The anatomy of a DQG certificate for singlet AsH₂⁺, (6e, 6o)

The model geometry, chosen for the singlet, is C2v, with these bond lengths in Å: each As–H 1.53. Angle: H1–As–H2 91°. H is the Coulomb Hamiltonian of 6 electrons in the 6 natural orbitals of a ¹A₁ CASSCF/cc-pVTZ solution, with 14 inner orbitals (7 a₁, 1 a₂, 3 b₁, 3 b₂) kept full. This finite model is defined by its integrals in double precision, and its lower bounds say nothing about the continuum.

Orbitals (C2v labels; main atomic weights):
1 (a₁): σ(As–H); As 4s 45%, H 1s 38%
2 (b₂): σ(As–H); H 1s 49%, As 4p 48%
3 (a₁): on As; As 4p 51%, As 4s 42%
4 (b₁): As 4pπ
5 (b₂): σ*(As–H); As 4p 49%, H 1s 48%
6 (a₁): σ*(As–H); H 1s 51%, As 4p 31%

The determinant Φ with occupations |222000⟩ lies at −2235.0551 hartree. E is H's lowest singlet eigenvalue, in millihartree (mEh) from there, and −E will be called the correlation energy. Which spin and symmetry blocks of the D, Q and G conditions carry the lower bound, and which squares hold its slack?

Energy bounds are rounded outwards (lower ones down, upper ones up). The gaps and percentages that follow come from the printed numbers, except the channels' shares in Φ and Ψ, which are rounded to add up to 100%.

⟨H⟩ is linear in the one- and two-electron density matrices (the moments), so its minimum under conditions that every state obeys is a lower bound, here certified in interval arithmetic. The minimizing moments are called the optimum. With annihilators a, occupations n = a†a and their total N, ⟨B†B⟩ ≥ 0 for any linear combination B of monomials aa (D), a†a† (Q) or a†a (G). For aaa (T1) or a†aa (T2), the three-electron terms cancel in ⟨B†B + BB†⟩ ≥ 0. T2′ is ⟨B†B + CC†⟩ ≥ 0, where C is of type a†aa and B adds single annihilators to it. The moments are spin-invariant, and obey the sum rules ⟨X(N − 6)⟩ = ⟨XS_z⟩ = 0 for X = 1 or a†a. So the 6 electrons form 6 singlet and 9 triplet pairs, as do the 6 holes. The singlet operators are P(p,q) = (a_p↑a_q↓ + a_q↑a_p↓)/√2, P(p,p) = a_p↑a_p↓ and C(p,q) = (a†_p↑a_q↑ + a†_p↓a_q↓)/√2, and the triplets are represented by R(p,q) = a_p↑a_q↑ and M(p,q) = a†_p↑a_q↓. Each condition thus splits into a singlet and a triplet channel, which are matrices with a row for each operator.

Full CI (56 ¹A₁ functions) gives a state Ψ with the leading weights |222000⟩ 0.939, |220200⟩ 0.029, |112011⟩ 0.0068, |202020⟩ 0.0065, |211011⟩ 0.0052, |202002⟩ 0.0029 and occupations 1.983, 1.968, 1.926, 0.063, 0.034, 0.026. Ψ proves E ≤ −55.9630 and is numerically exact, so a lower bound's gap to that is its own slack. DQG gives E ≥ −60.01 in 0.04 s, a gap of 4.047 mEh, or 7.2% of the correlation energy.

The multipliers found write H − L = Σ w B†B, with L the bound and w ≥ 0 in mEh, up to the sum rules and the spin average. So in Φ the squares add up to −L = 60.01 mEh. These are the largest, with the leading terms of each normalized B (all such details are uncertified).
block | terms of B that annihilate Φ | its other terms | w | ⟨B†B⟩ in Φ | product
Q singlet A₁ | 0.77 P†(3,3) − 0.54 P†(1,3) + 0.23 P†(1,1) + … | 0.17 P†(4,4) + 0.06 P†(5,5) + … | 661 | 0.032 | 21.2
D singlet A₁ | 0.72 P(6,6) + 0.63 P(5,5) + 0.20 P(2,5) + … | 0.10 P(2,2) + 0.06 P(1,1) + 0.06 P(3,3) + 0.02 P(1,3) | 448 | 0.018 | 8.06
G triplet A₁ | 0.69 M(1,6) − 0.58 M(2,5) − 0.27 M(4,4) + … | 0.09 M(5,2) − 0.08 M(6,1) − 0.04 M(6,3) | 383 | 0.016 | 6.13
D singlet B₂ | 0.93 P(5,6) + 0.29 P(2,6) − 0.17 P(1,5) + … | −0.08 P(1,2) − 0.08 P(2,3) | 413 | 0.012 | 4.96
That is 67% of the sum.

In Ψ they add up to the gap, and the bound would be exact if every B annihilated Ψ. These are the largest there.
block | terms of B that annihilate Φ | its other terms | w | ⟨B†B⟩ in Ψ | product
G singlet B₂ | 0.60 C(5,6) − 0.48 C(2,1) + 0.38 C(1,2) + … | −0.02 C(6,2) + … | 89.7 | 0.0066 | 0.592
G singlet A₁ | 0.55 C(2,5) + 0.38 C(1,3) − 0.37 C(3,6) + … | −0.29 C(3,3) + 0.17 C(2,2) + 0.13 C(1,1) + 0.08 C(5,2) + … | 363 | 0.0011 | 0.399
Q singlet A₁ | 0.77 P†(3,3) − 0.54 P†(1,3) + 0.23 P†(1,1) + … | 0.17 P†(4,4) + 0.06 P†(5,5) + … | 661 | 0.00056 | 0.370
G triplet B₂ | 0.58 M(5,6) + 0.47 M(1,5) − 0.46 M(2,6) + … | 0.05 M(6,2) − 0.03 M(5,3) − 0.03 M(5,1) | 420 | 0.00073 | 0.307
That is 41% of the sum.

Each channel's share of those two sums, over all its squares before rounding, and the bound without it:
channel | rows | in Φ | in Ψ | E ≥ without it | factor on the gap
D singlet | 21 | 24% | 9% | −62.19 | ×1.54
D triplet | 15 | < 1% | 2% | −60.05 | ×1.01
Q singlet | 21 | 44% | 19% | −66.40 | ×2.58
Q triplet | 15 | < 1% | 1% | −60.15 | ×1.03
G singlet | 36 | 14% | 44% | −66.20 | ×2.53
G triplet | 36 | 18% | 25% | −68.79 | ×3.17

Without the G triplet, the optimum violates G, for example on orbitals 5, 6 [σ*(As–H)]. Take B₁ = a†₆↑a₅↓ and B₂ = a†₅↑a₆↓.
rounded mean of | Ψ | optimum
B₁†B₁ = n₅↓(1−n₆↑) = n₅↓ − n₅↓n₆↑ | 0.011 | 0.004
B₂†B₂ = (1−n₅↑)n₆↓ = n₆↓ − n₅↑n₆↓ | 0.007 | −0.001
B₁†B₂ = a†₅↓a₆↑a†₅↑a₆↓ = −a†₅↑a†₅↓a₆↓a₆↑ | −0.007 | −0.008
The last column's −0.001 for B₂ is already impossible, and the cross term makes it worse. For B = B₁ + B₂, ⟨B†B⟩ = 0.004 − 0.001 − 2×0.008 = −0.013, against 0.004 in Ψ.

Without the Q singlet, the optimum violates Q, for example on orbitals 1, 2 [σ(As–H)] and 6 [σ*(As–H)]. Take B₁ = a†₆↑a†₆↓, B₂ = a†₂↑a†₂↓ and B₃ = a†₁↑a†₁↓.
rounded mean of | Ψ | optimum
B₁†B₁ = (1−n₆↑)(1−n₆↓) = 1 − n₆↑ − n₆↓ + n₆↑n₆↓ | 0.9809 | 0.9805
B₂†B₂ = (1−n₂↑)(1−n₂↓) = 1 − n₂↑ − n₂↓ + n₂↑n₂↓ | 0.0100 | 0.0100
B₃†B₃ = (1−n₁↑)(1−n₁↓) = 1 − n₁↑ − n₁↓ + n₁↑n₁↓ | 0.0033 | 0.0077
B₁†B₂ = a₆↓a₆↑a†₂↑a†₂↓ = a†₂↑a†₂↓a₆↓a₆↑ | −0.0547 | −0.0708
B₁†B₃ = a₆↓a₆↑a†₁↑a†₁↓ = a†₁↑a†₁↓a₆↓a₆↑ | −0.0469 | −0.0831
B₂†B₃ = a₂↓a₂↑a†₁↑a†₁↓ = a†₁↑a†₁↓a₂↓a₂↑ | 0.0049 | −0.0015
For B = B₁ + 5B₂ + 6B₃, the last column gives ⟨B†B⟩ = 0.9805 + 25×0.0100 + 36×0.0077 − 10×0.0708 − 12×0.0831 − 60×0.0015 = −0.2875, against 0.5339 in Ψ.

Without the G singlet, the optimum violates G, for example on orbitals 1, 2 [σ(As–H)] and 5, 6 [σ*(As–H)]. Take B₁ = a†₆↓a₁↓, B₂ = a†₅↓a₂↓ and B₃ = a†₁↑a₆↑.
rounded mean of | Ψ | optimum
B₁†B₁ = n₁↓(1−n₆↓) = n₁↓ − n₁↓n₆↓ | 0.983 | 0.981
B₂†B₂ = n₂↓(1−n₅↓) = n₂↓ − n₂↓n₅↓ | 0.977 | 0.977
B₃†B₃ = (1−n₁↑)n₆↑ = n₆↑ − n₁↑n₆↑ | 0.005 | 0.015
B₁†B₂ = a†₁↓a₆↓a†₅↓a₂↓ = −a†₁↓a†₅↓a₆↓a₂↓ | −0.006 | −0.002
B₁†B₃ = a†₁↓a₆↓a†₁↑a₆↑ = a†₁↑a†₁↓a₆↓a₆↑ | −0.047 | −0.110
B₂†B₃ = a†₂↓a₅↓a†₁↑a₆↑ = −a†₁↑a†₂↓a₆↑a₅↓ | 0.041 | 0.091
For B = B₁ − B₂ + 8B₃, the last column gives ⟨B†B⟩ = 0.981 + 0.977 + 64×0.015 + 2×0.002 − 16×0.110 − 16×0.091 = −0.294, against 0.884 in Ψ.

Without the D singlet, the optimum violates D, for example on orbitals 3 [on As], 4 [As 4pπ] and 5 [σ*(As–H)]. Take B₁ = a₃↓a₃↑, B₂ = a₄↓a₄↑ and B₃ = a₅↓a₅↑.
rounded mean of | Ψ | optimum
B₁†B₁ = n₃↑n₃↓ | 0.959 | 0.954
B₂†B₂ = n₄↑n₄↓ | 0.032 | 0.035
B₃†B₃ = n₅↑n₅↓ | 0.011 | 0.009
B₁†B₂ = a†₃↑a†₃↓a₄↓a₄↑ | −0.168 | −0.180
B₁†B₃ = a†₃↑a†₃↓a₅↓a₅↑ | −0.052 | −0.075
B₂†B₃ = a†₄↑a†₄↓a₅↓a₅↑ | 0.009 | −0.020
For B = B₁ + 3B₂ + 3B₃, the last column gives ⟨B†B⟩ = 0.954 + 9×0.035 + 9×0.009 − 6×0.180 − 6×0.075 − 18×0.020 = −0.540, against 0.188 in Ψ.

Without the Q triplet, the optimum violates Q, for example on orbitals 1, 2 [σ(As–H)] and 5, 6 [σ*(As–H)]. Take B₁ = a†₂↑a†₅↑ and B₂ = a†₁↑a†₆↑.
rounded mean of | Ψ | optimum
B₁†B₁ = (1−n₂↑)(1−n₅↑) = 1 − n₂↑ − n₅↑ + n₂↑n₅↑ | 0.0062 | 0.0024
B₂†B₂ = (1−n₁↑)(1−n₆↑) = 1 − n₁↑ − n₆↑ + n₁↑n₆↑ | 0.0039 | 0.0016
B₁†B₂ = a₅↑a₂↑a†₁↑a†₆↑ = a†₁↑a†₆↑a₅↑a₂↑ | 0.0040 | 0.0028
In the last column the cross term's size exceeds the Cauchy–Schwarz limit √(0.0024×0.0016) = 0.0020. For B = B₁ − B₂, ⟨B†B⟩ = 0.0024 + 0.0016 − 2×0.0028 = −0.0016, against 0.0021 in Ψ.

Dropping a single symmetry block of G gives these lower bounds, and factors on the gap.
symmetry | rows | singlet | triplet
A₁ | 14 | −65.37 (×2.32) | −66.95 (×2.71)
A₂ | 4 | −60.01 (×1.00) | −60.01 (×1.00)
B₁ | 6 | −60.02 (×1.00) | −60.01 (×1.00)
B₂ | 12 | −61.85 (×1.45) | −61.63 (×1.40)

Adding three-index channels to DQG, one at a time:
added | rows | E ≥ | gap closed | seconds
T1 doublet | 70 | −56.749 | 81% | 0.05
T1 quartet | 20 | −59.43 | 14% | 0.04
T2′ doublet | 222 | −55.9852 | 99.5% | 0.2
T2′ quartet | 90 | −56.791 | 80% | 0.06
all four | 402 | −55.9850 | 99.5% | 0.2